Rydberg blockade on a rhombic triacontahedron, at detuning Δ = 4

Among 32 atoms, the blockaded pairs are the path 1–2–…–13, the path 14–15–…–18, the path 19–20–…–23, 1–4, 1–26, 2–9, 2–14, 2–25, 3–8, 4–7, 4–30, 5–29, 6–13, 6–23, 6–31, 8–11, 8–13, 10–14, 10–16, 10–18, 12–18, 12–23, 12–24, 15–19, 15–25, 15–27, 17–19, 17–21, 17–24, 20–27, 20–28, 20–32, 22–24, 22–31, 22–32, 25–26, 26–27, 26–28, 26–30, 28–29, 29–30, 29–31, 29–32. No such pair may be doubly excited. In units of half the Rabi frequency, H = −Σ σˣᵢ − Δk on the allowed configurations, where k counts excited atoms and Δ = 4. Bound the lowest energy E₀.

Bounds, including those on Hψ/ψ, ⟨k⟩ and the cliques' levels, are rounded outwards (lower ones down, upper ones up). Widths come from the printed bounds.

Keeping the blockade only inside the cliques {1,4}, {2,9}, {3,8}, {5}, {6,13}, {7}, {10,18}, {11,12}, {14,15}, {16}, {17,19}, {20,27}, {21}, {22,24}, {23}, {25,26}, {28}, {29,31}, {30}, {32} enlarges the space, which can only lower the energy. Each clique is then a superatom whose drive grows as √size, with lowest level −(4 + √(16 + 4×2))/2 > −4.45 and −(4 + √(16 + 4×1))/2 > −4.237, so E₀ ≥ −12×4.45 − 8×4.237 = −87.296. Keeping it inside the larger parts {1…16} and {17…32}, with 1415 and 2746 states, certified diagonalization gives E₀ ≥ −38.126 − 46.597 = −84.723.

Off-diagonal elements are ≤ 0, so E₀ ≥ min Hψ/ψ for any ψ > 0 (Barta). The N(k) configurations with k excitations leave at most F(k) atoms free to be excited. Take ψ = 2.7ᵏ. Then Hψ/ψ (last column) is lowest for an excited set that leaves the most free:
k | N | F | −k/2.7 − 4k − 2.7F ≥
0 | 1 | 32 | −86.4
1 | 32 | 28 | −79.98
2 | 436 | 26 | −78.95
3 | 3340 | 24 | −77.92
4 | 16,080 | 22 | −76.89
5 | 51,896 | 21 | −78.56
6 | 118,190 | 19 | −77.53
7 | 200,044 | 17 | −76.5
8 | 265,560 | 16 | −78.17
9 | 289,820 | 14 | −77.14
10 | 268,094 | 13 | −78.81
11 | 212,780 | 11 | −77.78
12 | 144,657 | 10 | −79.45
13 | 83,360 | 8 | −78.42
14 | 40,050 | 7 | −80.09
15 | 15,684 | 6 | −81.76
16 | 4857 | 4 | −80.73
17 | 1140 | 3 | −82.4
18 | 190 | 2 | −84.07
19 | 20 | 1 | −85.74
20 | 1 | 0 | −87.41
So this ψ gives E₀ ≥ −87.41. From above, ψ = 4.2ᵏ weights the rows by N×17.64ᵏ, mostly k = 16 (1.7%), k = 17 (6.9%), k = 18 (20.3%), k = 19 (37.6%) and k = 20 (33.2%). The unrounded weights give ⟨k⟩ ≥ 18.926, so E₀ ≤ −(4 + 2/4.2)⟨k⟩ ≤ −84.71.

Now let ψ be any function of k. Barta gives E₀ ≥ −84.74 if every ratio r(k) = ψ(k+1)/ψ(k) has F(k)r(k) ≤ 84.74 − 4k − k/r(k−1). Rounding each down:
  r(0) = 84.74/32 → 2.648
  r(1) = (84.74 − 4 − 1/2.648)/28 → 2.87
  r(2) = (84.74 − 8 − 2/2.87)/26 → 2.924
  r(3) = (84.74 − 12 − 3/2.924)/24 → 2.988
  then 3.063, 3.005, 3.091, 3.204, 3.14, 3.276, 3.206, 3.391, 3.32, 3.603, 3.55, 3.419, 4.015, 4.168, 4.21, 4.226
and finally 84.74 − 80 − 20/4.226 ≈ 0.0074 ≥ 0. This is a tridiagonal eigenproblem with squared off-diagonals (k+1)F(k) = 32, 56, 78, 96, 110, 126, 133, 136, 144, 140, 143, 132, 130, 112, 105, 96, 68, 54, 38, 20. Rayleigh's upper bound replaces F(k) by its mean (k+1)N(k+1)/N(k), giving 32, 54.5, 68.9, 77.0, 80.7, 82.0, 82.9, 85.0, 88.4, 92.5, 96.0, 97.9, 97.4, 94.2, 88.1, 79.3, 67.8, 54.0, 38.0, 20.0.

Barta's and Rayleigh's bounds, each optimized separately, with parameters counted after symmetry and widths relative to the 4.719 that driving provably gains below −80:
  ψ(k), from the two tridiagonal eigenvalues (20 parameters, 0.5 s): [−84.737, −84.719], 0.38%
The larger parts do better from below, and narrow that to [−84.723, −84.719], 0.085%.

Elsewhere ψ(k) gives [−6.86, −6.50] at Δ = −4, [−22.69, −18.80] at Δ = 0, [−48.80, −48.24] at Δ = 2 and [−401.00, −400.99] at Δ = 20. For large Δ the ends approach −20Δ − 20/Δ and −20Δ − 20.0/Δ.